Enclosing the natural occupation numbers of IBr

IBr has a bond of 2.50 Å, with z pointing from I to Br. Ĥ is the Coulomb Hamiltonian of 10 electrons (50 more are frozen) in 8 orbitals: 12σ² 6π⁴ 7π⁴ of Hartree–Fock (RHF) in def2-TZVP (whose core potential replaces a further 28 electrons, not counted in the labels), and the span of their 3 most occupied MP2 natural virtuals. Its rounded integrals define a finite-basis problem, not the continuum one. Energies are in mEh, with totals counted from E(RHF) = −2869.082 Eh. The Fock levels are 12σ −498, 6π −472, 7π −380, 13σ 47 and 8π 413. Percentages are uncertified weights of vectors in excitations i → a of the RHF determinant (only the largest are listed).

ψ is the lowest of 326 ¹A₁ states (in C₂v), and n₁ ≥ … ≥ n₈ are the eigenvalues of its spin-summed one-electron density matrix. Given sharp floors L under its energy and β under the next level, bound them from the energies E and occupations of trial states φ: configuration interaction truncated by excitation rank. Bounds are rounded outwards. Widths are taken from the printed bounds; other table entries, intermediate steps and diagnostics use unrounded values.

As an exception, sums of occupations come from their rounded bounds. The margin (±) from Weyl's inequality is rounded up.

The second ¹A₁ level (74% 7π² → 13σ²), rounded down, is β = 269. A verified Cholesky factorization of Ĥ − β plus a rank-one term proves that only ψ lies below it (this step needs the whole matrix, and is not timed below). A converged Temple bound gives L ≈ −41.336493. By Eckart, the angle between φ and ψ has sin²θ ≤ (E − L)/(β − L). Half of any orbital's occupation is a probability, sin²α, and no measurement separates two states by more than their angle, so α moves by at most θ. By min–max this holds for each n_k.

CISD lies 1.3080 above L, so θ ≤ arcsin √(1.3080/310.336) ≈ 0.06497. Its n₆ = 0.0476 has α = 0.1549, so ψ's lies between 2 sin²(0.1549 − θ) and 2 sin²(0.1549 + θ), in [0.016, 0.096]. Its n₅ = 1.9535 has α = 1.4178, so ψ's lies between 2 sin²(1.4178 − θ) and 2 sin²(1.4178 + θ), in [1.906, 1.985]. Weyl's inequality with the trace distance gives only n₆ = 0.0476 ± 0.130, which does not even prove it positive. The last column divides by the uncertified true n₆ = 0.0510.
φ | dimension | ms to find φ | E − L | θ ≤ | true θ (uncertified) | n₅ of φ | of ψ | n₆ of φ | of ψ | width/n₆
RHF | 1 | <0.1 | 41.3 | 0.374 | 0.20 | 2 | [1.733, 2] | 0 | [0, 0.267] | 5.2
CISD | 43 | 0.2 | 1.31 | 0.0650 | 0.026 | 1.9535 | [1.906, 1.985] | 0.0476 | [0.016, 0.096] | 1.6
CISDT | 127 | 0.6 | 0.861 | 0.0527 | 0.021 | 1.9534 | [1.916, 1.980] | 0.0482 | [0.021, 0.086] | 1.3
CISDTQ | 249 | 2 | 0.0252 | 0.00901 | 0.0030 | 1.9510 | [1.945, 1.957] | 0.0509 | [0.045, 0.057] | 0.24
CISDTQ5 | 308 | 3 | 0.00181 | 0.00242 | 0.00077 | 1.9510 | [1.9494, 1.9525] | 0.0510 | [0.0494, 0.0526] | 0.063

With CISDTQ5's θ ≤ 0.00242:
occupation | φ's natural orbital | in φ | α | in ψ
n₁, n₂ | 86% 6π | 1.9959 | 1.5253 | [1.99541, 1.99630]
n₃, n₄ | 86% 7π | 1.9887 | 1.4956 | [1.9879, 1.9895]
n₅ | 100% 12σ | 1.9510 | 1.4136 | [1.9494, 1.9525]
n₆ | 100% 13σ | 0.0510 | 0.1603 | [0.0494, 0.0526]
n₇, n₈ | 100% 8π | 0.0145 | 0.0851 | [0.0136, 0.0153]

The weak occupations, from n₆ on, add up to [0.0766, 0.0832], while 10 less the others gives [0.0759, 0.0840]. Between 0.02 and 1.98, a common rule for choosing active orbitals, lie n₅ to n₆, and provably no others. Lowering L by 0.1 would widen n₆ to [0.040, 0.064], by 1 to [0.021, 0.093] and by 10 to [0, 0.220].

Varying I–Br, with new orbitals, CISDTQ5 gives:
I–Br | E − L | β − L | θ ≤ | n₅ of φ | of ψ | n₆ of φ | of ψ
2.20 Å | 0.00197 | 456 | 0.00208 | 1.9708 (12σ) | [1.9697, 1.9718] | 0.0300 (13σ) | [0.0290, 0.0311]
2.50 Å | 0.00181 | 310 | 0.00242 | 1.9510 (12σ) | [1.9494, 1.9525] | 0.0510 (13σ) | [0.0494, 0.0526]
2.90 Å | 0.00177 | 161 | 0.00332 | 1.8846 (12σ) | [1.8814, 1.8877] | 0.1191 (13σ) | [0.1159, 0.1223]
3.40 Å | 0.00236 | 64 | 0.00609 | 1.6876 (12σ) | [1.678, 1.697] | 0.3175 (13σ) | [0.308, 0.327]

So n₆ rises at each step from 2.20 Å to 3.40 Å.